Heisenberg triangular-lattice fragment of five spins with a staggered mode

With Pauli matrices X, Y, Z, and no cut-off on the quanta, whose energy is the unit,
H = h + a†a + gV(a + a†), g = 0.3,
h = 0.25(X₁X₂ + Y₁Y₂ + Z₁Z₂ + X₂X₃ + Y₂Y₃ + Z₂Z₃ + X₂X₅ + Y₂Y₅ + Z₂Z₅ + X₃X₄ + Y₃Y₄ + Z₃Z₄ + X₃X₅ + Y₃Y₅ + Z₃Z₅ + X₄X₅ + Y₄Y₅ + Z₄Z₅),
V = Z₁ − Z₂ + Z₃ − Z₄ + Z₅.
Enclose the lowest energy E.

Bounds are rounded outwards (lower ones down, upper ones up). Gaps come from the printed numbers.

h has the lowest level −1.952. With |A|² = A†A, dropping |a + gV|² leaves h − 0.09V² ≥ −3.638, where
V² = 5 − 2(Z₁Z₂ − Z₁Z₃ + Z₁Z₄ − Z₁Z₅ + Z₂Z₃ − Z₂Z₄ + Z₂Z₅ + Z₃Z₄ − Z₃Z₅ + Z₄Z₅).
The bound ignores the commutators
C = [h, V] = i(X₁Y₂ − Y₁X₂ − X₂Y₃ + Y₂X₃ − X₂Y₅ + Y₂X₅ + X₃Y₄ − Y₃X₄ − X₄Y₅ + Y₄X₅),
D = [V, C] = −4(X₁X₂ + Y₁Y₂ + X₂X₃ + Y₂Y₃ + X₂X₅ + Y₂Y₅ + X₃X₄ + Y₃Y₄ + X₄X₅ + Y₄Y₅),
C†C = 10 − 2(Z₁Z₂ − X₁X₃ − Y₁Y₃ − X₁X₅ − Y₁Y₅ + Z₂Z₃ + Z₂Z₅ + Z₃Z₄ + Z₄Z₅) + 4(X₂X₄ + Y₂Y₄ + X₃X₅ + Y₃Y₅) + 2(X₁Y₂X₃Y₄ − X₁Y₂Y₃X₄ − Y₁X₂X₃Y₄ + Y₁X₂Y₃X₄ − X₁Y₂X₄Y₅ + X₁Y₂Y₄X₅ + Y₁X₂X₄Y₅ − Y₁X₂Y₄X₅ − X₂X₃Y₄Y₅ − X₂Y₃Y₄X₅ − Y₂X₃X₄Y₅ − Y₂Y₃X₄X₅) + 4(X₂Y₃X₄Y₅ + Y₂X₃Y₄X₅).

Eigenstates have ⟨[H, Va]⟩ = ⟨(C − V)a − gV²⟩ = 0. Adding cg times this and its adjoint turns the square into |a + g(1 − c)V − gcC|², and leaves h − g²[(1 + c²)V² − c(1 − c)D + c²C†C]. Its lowest level, a lower bound on E for any c, is at least −3.609 at c = 0.03, −3.595 at 0.05, −3.579 at 0.1, −3.590 at 0.15 and −3.628 at 0.2 (near the best of eleven values tried, 8 ms in all). For c = 0.1 the operator is
h − 0.0909V² + 0.0081D − 0.0009C†C = −0.4635 + 0.2176(X₁X₂ + Y₁Y₂ + X₂X₃ + Y₂Y₃ + X₂X₅ + Y₂Y₅ + X₃X₄ + Y₃Y₄ + X₄X₅ + Y₄Y₅) + 0.4336(Z₁Z₂ + Z₂Z₃ + Z₂Z₅ + Z₃Z₄ + Z₄Z₅) − 0.0018(X₁X₃ + Y₁Y₃ + X₁X₅ + Y₁Y₅) − 0.1818(Z₁Z₃ − Z₁Z₄ + Z₁Z₅ + Z₂Z₄) − 0.0036(X₂X₄ + Y₂Y₄) + 0.2464(X₃X₅ + Y₃Y₅) + 0.0682Z₃Z₅ − 0.0018(X₁Y₂X₃Y₄ − X₁Y₂Y₃X₄ − Y₁X₂X₃Y₄ + Y₁X₂Y₃X₄ − X₁Y₂X₄Y₅ + X₁Y₂Y₄X₅ + Y₁X₂X₄Y₅ − Y₁X₂Y₄X₅ − X₂X₃Y₄Y₅ − X₂Y₃Y₄X₅ − Y₂X₃X₄Y₅ − Y₂Y₃X₄X₅) − 0.0036(X₂Y₃X₄Y₅ + Y₂X₃Y₄X₅).

The adiabatic bound works with the coordinate q = (a + a†)/2 instead. The zero-point energy of an oscillator of frequency κ gives a†a ≥ (1 − κ²)q² − (1 − κ)/2, and what is left can be minimized at each q. The lowest level of h + 0.6qV is concave in q, so it lies above its chords, and its slope is at most 3 in size. At q = 0, ±0.25, …, ±1.75 it is at least −1.952, −2.401, −2.996, −3.651, −4.337, −5.041, −5.756, −6.478. With κ = 0.1 the worst piece is −1.466 − 2.86q + 0.99q² − 0.45, at q ≈ 1.444, so E ≥ −3.982. A finer and wider grid gives −3.981 at κ = 0.1, and a coherent state at q = 1.4375 gives E ≤ −3.509.

Ritz gives −2.612 with 1 quantum, −3.029 with 2, −3.406 with 4 and −3.5242 with 8. From below, E ≥ x if every 32×32 pivot Fₙ = h + n − x − (n + 1)g²VFₙ₊₁⁻¹V is positive, where a completed square shows Fₙ ≥ n/2 for large n. With that and Ritz at 24 quanta, E is in [−3.5259599, −3.5259598] (40 ms). Relative to the shift from h's level (≈ 1.57) the gaps are 7.1% (square), 3.4% (commutator) and 29% (adiabatic).

uncertified means | h | V² | D | C†C
lowest level at c = 0 | −1.65 | 22.12 | 12.52 | 16.79
at c = 0.1 | −1.57 | 22.86 | 10.77 | 17.58
Ritz state, with ⟨a†a⟩ ≈ 2.0 | −1.48 | 23.46 | 8.80 | 19.67

As g varies, with the lower bounds on the left:
g | square | commutator (c) | adiabatic (κ) | E | coherent state
0.075 | −2.031 | −2.017 (0.2) | −2.165 (0.75) | [−2.004, −2.003] | −1.982
0.15 | −2.294 | −2.249 (0.2) | −2.514 (0.45) | [−2.203, −2.202] | −2.153
0.225 | −2.808 | −2.745 (0.15) | −3.095 (0.2) | [−2.684, −2.683] | −2.650
0.3 | −3.638 | −3.579 (0.1) | −3.981 (0.1) | [−3.526, −3.525] | −3.509
0.45 | −6.273 | −6.235 (0.05) | −6.685 (0.05) | [−6.202, −6.201] | −6.196
0.6 | −10.128 | −10.103 (0.03) | −10.578 (0.05) | [−10.083, −10.082] | −10.079